Spin conditions in density-matrix bounds: RuO⁺, (11e, 8o)

The bond length is set to 1.61 Å. H is the Coulomb Hamiltonian of 11 electrons in the 8 natural orbitals of a CASSCF/def2-SVP (core potential on Ru) solution, averaged equally over ²B₁ and ⁴A₂, with 6 inner orbitals (4 a₁, 1 b₁, 1 b₂) kept full. This finite model is defined by its integrals in double precision, and its lower bounds say nothing about the continuum.

Orbitals (C2v labels; main atomic weights):
1 (a₂): Ru 4dδ
2 (b₁): π; O 2p 64%, Ru 4d 36%
3 (b₂): π; O 2p 62%, Ru 4d 38%
4 (a₁): σ; O 2p 62%, Ru 4d 36%
5 (a₁): Ru 4dδ
6 (b₁): π*; Ru 4d 63%, O 2p 36%
7 (b₂): π*; Ru 4d 62%, O 2p 38%
8 (a₁): σ*; Ru 4d 56%, O 2p 36%

The determinant Φ with occupations |22222100⟩ and unpaired spins up lies at −168.4565 hartree. E is H's lowest doublet eigenvalue, in millihartree (mEh) from there, and −E will be called the correlation energy. How much does each way of imposing the spin tighten the lower bound, and can the bounds order the doublet and the quartet of this H?

Energy bounds are rounded outwards (lower ones down, upper ones up). The gaps and percentages that follow come from the printed numbers.

⟨H⟩ is linear in the one- and two-electron density matrices (the moments), so its minimum under conditions that every state obeys is a lower bound, here certified in interval arithmetic. The minimizing moments are called the optimum. With annihilators a, occupations n = a†a and their total N, ⟨B†B⟩ ≥ 0 for any linear combination B of monomials aa (D), a†a† (Q) or a†a (G). For aaa (T1) or a†aa (T2), the three-electron terms cancel in ⟨B†B + BB†⟩ ≥ 0. T2′ is ⟨B†B + CC†⟩ ≥ 0, where C is of type a†aa and B adds single annihilators to it.

Full CI (252 ²B₁ functions) gives a state Ψ with the leading weights |22222100⟩ 0.853, |22112111⟩ 0.024, |22022120⟩ 0.023, |21122210⟩ 0.017, |12221210⟩ 0.014, |21212201⟩ 0.013 and occupations 1.965, 1.955, 1.887, 1.916, 1.966, 1.058, 0.159, 0.095. Another doublet lies only about 5.8 mEh higher, so an optimum may resemble a mixture of states more than Ψ. Ψ proves E ≤ −177.92 and is numerically exact, so a lower bound's gap to that is its own slack. The lowest quartet (⁴A₂, led by |22221110⟩ 0.897, |22111121⟩ 0.022) is at most −177.65 and the lowest sextet (⁶A₁, led by |12221111⟩ 0.820, |11221211⟩ 0.063) is at most 12.0.

With only ⟨X(N − 11)⟩ = 0, for X = 1 or a†a, every spin is admitted. ⟨X(S_z − 1/2)⟩ = 0 admits every S ≥ 1/2. ⟨S²⟩ = 3/4 can also be put on spin-averaged moments. One can also fix ⟨S²⟩ together with any S_z of the doublet. In the top component, S_z = 1/2, which is Ψ's and has 6 ↑ and 5 ↓ electrons, ⟨S₋S₊⟩ = 3/4 − 1/2×3/2 = 0, so ⟨XS₊⟩ = 0 as well.

Lower bounds on E, with gaps over the correlation energy (– was not run):
imposed | moments | DQG | DQG+T1 | DQG+T1+T2′ | seconds | ⟨S²⟩ at DQG
no spin | 319 | −207.5 (17%) | −203.0 (14%) | −187.43 (5.3%) | 0.09/0.2/1.3 | 2.16
S², averaged | 319 | −201.1 (13%) | −198.8 (12%) | −182.60 (2.6%) | 0.08/0.2/1.2 | 0.75
S_z = 1/2 alone | 804 | −202.7 (14%) | −200.5 (13%) | – | 0.4/0.8 | 2.80
S², S_z = 1/2, S₊ | 804 | −194.14 (9.1%) | −192.76 (8.3%) | −181.33 (1.9%) | 0.5/0.9/6.3 | 0.75

The top component closes 30% of the averaged DQG gap.

With S_z = 1/2 alone, the DQG optimum breaks ⟨XS₊⟩ = 0 for X = a†₇↓a₇↑.
term of XS₊ | Ψ | that optimum
a†₁↑a†₇↓a₇↑a₁↓ | −0.006 | 0.042
a†₂↑a†₇↓a₇↑a₂↓ | 0.002 | 0.004
a†₃↑a†₇↓a₇↑a₃↓ | −0.021 | −0.004
a†₄↑a†₇↓a₇↑a₄↓ | 0.003 | 0.017
a†₅↑a†₇↓a₇↑a₅↓ | −0.005 | 0.173
a†₆↑a†₇↓a₇↑a₆↓ | −0.001 | 0.226
n₇↓ − n₇↑n₇↓ | 0.031 | 0.236
a†₇↓a†₈↑a₈↓a₇↑ | −0.004 | −0.011
sum | −0.001 (0 before rounding) | 0.683

Even in the top component, the DQG optimum violates T1, for example on orbitals 1 [Ru 4dδ], 4 [σ], 5 [Ru 4dδ] and 8 [σ*]. Take B₁ = a₄↓a₁↓a₁↑, B₂ = a₅↓a₅↑a₄↓ and B₃ = a₈↓a₈↑a₄↓ (braces are anticommutators).
rounded mean of | Ψ | DQG
{B₁†, B₁} = n₁↑n₁↓n₄↓ + (1−n₁↑)(1−n₁↓)(1−n₄↓) = 1 − n₁↑ − n₁↓ − n₄↓ + n₁↑n₁↓ + n₁↑n₄↓ + n₁↓n₄↓ | 0.9317 | 0.9152
{B₂†, B₂} = n₄↓n₅↑n₅↓ + (1−n₄↓)(1−n₅↑)(1−n₅↓) | 0.9333 | 0.9109
{B₃†, B₃} = n₄↓n₈↑n₈↓ + (1−n₄↓)(1−n₈↑)(1−n₈↓) | 0.0032 | 0.0021
{B₁†, B₂} = [n₄↓ + (1−n₄↓)]a†₁↑a†₁↓a₅↓a₅↑ = a†₁↑a†₁↓a₅↓a₅↑ | 0.0069 | 0.0108
{B₁†, B₃} = [n₄↓ + (1−n₄↓)]a†₁↑a†₁↓a₈↓a₈↑ = a†₁↑a†₁↓a₈↓a₈↑ | −0.0290 | −0.0522
{B₂†, B₃} = [n₄↓ + (1−n₄↓)]a†₅↑a†₅↓a₈↓a₈↑ = a†₅↑a†₅↓a₈↓a₈↑ | −0.0306 | −0.0533
For B = B₁ + B₂ + 12B₃, the last column gives ⟨B†B + BB†⟩ = 0.9152 + 0.9109 + 144×0.0021 + 2×0.0108 − 24×0.0522 − 24×0.0533 = −0.3819, against 0.9092 in Ψ. Alone, this 3×3 block gives E ≥ −194.08, closing 0.4% of the gap.

There too, the DQG optimum violates T2, for example on orbitals 4 [σ], 6 [π*] and 8 [σ*]. For B = a†₆↓a₈↑a₄↑, {B†, B} = n₄↑(1−n₆↓)n₈↑ + (1−n₄↑)n₆↓(1−n₈↑) = n₆↓ − n₄↑n₆↓ + n₄↑n₈↑ − n₆↓n₈↑ has the mean 0.006 in Ψ, but −0.005 in that optimum. Alone, this inequality gives E ≥ −194.12, closing 0.1% of the gap.

With averaged moments, the DQG optimum violates T1, for example on orbitals 3 [π] and 6, 7 [π*]. Take B₁ = a₆↓a₆↑a₃↑ and B₂ = a₇↓a₇↑a₃↑.
rounded mean of | averaged Ψ | DQG
{B₁†, B₁} = n₃↑n₆↑n₆↓ + (1−n₃↑)(1−n₆↑)(1−n₆↓) = 1 − n₃↑ − n₆↑ − n₆↓ + n₃↑n₆↑ + n₃↑n₆↓ + n₆↑n₆↓ | 0.045 | 0.044
{B₂†, B₂} = n₃↑n₇↑n₇↓ + (1−n₃↑)(1−n₇↑)(1−n₇↓) | 0.014 | 0.011
{B₁†, B₂} = [n₃↑ + (1−n₃↑)]a†₆↑a†₆↓a₇↓a₇↑ = a†₆↑a†₆↓a₇↓a₇↑ | 0.001 | −0.038
In the last column the cross term's size exceeds the Cauchy–Schwarz limit √(0.044×0.011) = 0.022. For B = B₁ + B₂, ⟨B†B + BB†⟩ = 0.044 + 0.011 − 2×0.038 = −0.021, against 0.061 in the averaged Ψ.

The quartet is bounded with averaged moments and ⟨S²⟩ = 15/4. With the top component's bounds and the two trial energies, that encloses its height above the doublet.
conditions | quartet ≥ | at least | at most
DQG | −199.2 | −199.2 − (−177.92) = −21.28 | −177.65 − (−194.14) = 16.49
DQG+T1 | −197.18 | −197.18 − (−177.92) = −19.26 | −177.65 − (−192.76) = 15.11
DQG+T1+T2′ | −183.31 | −183.31 − (−177.92) = −5.39 | −177.65 − (−181.33) = 3.68
No rung decides the order.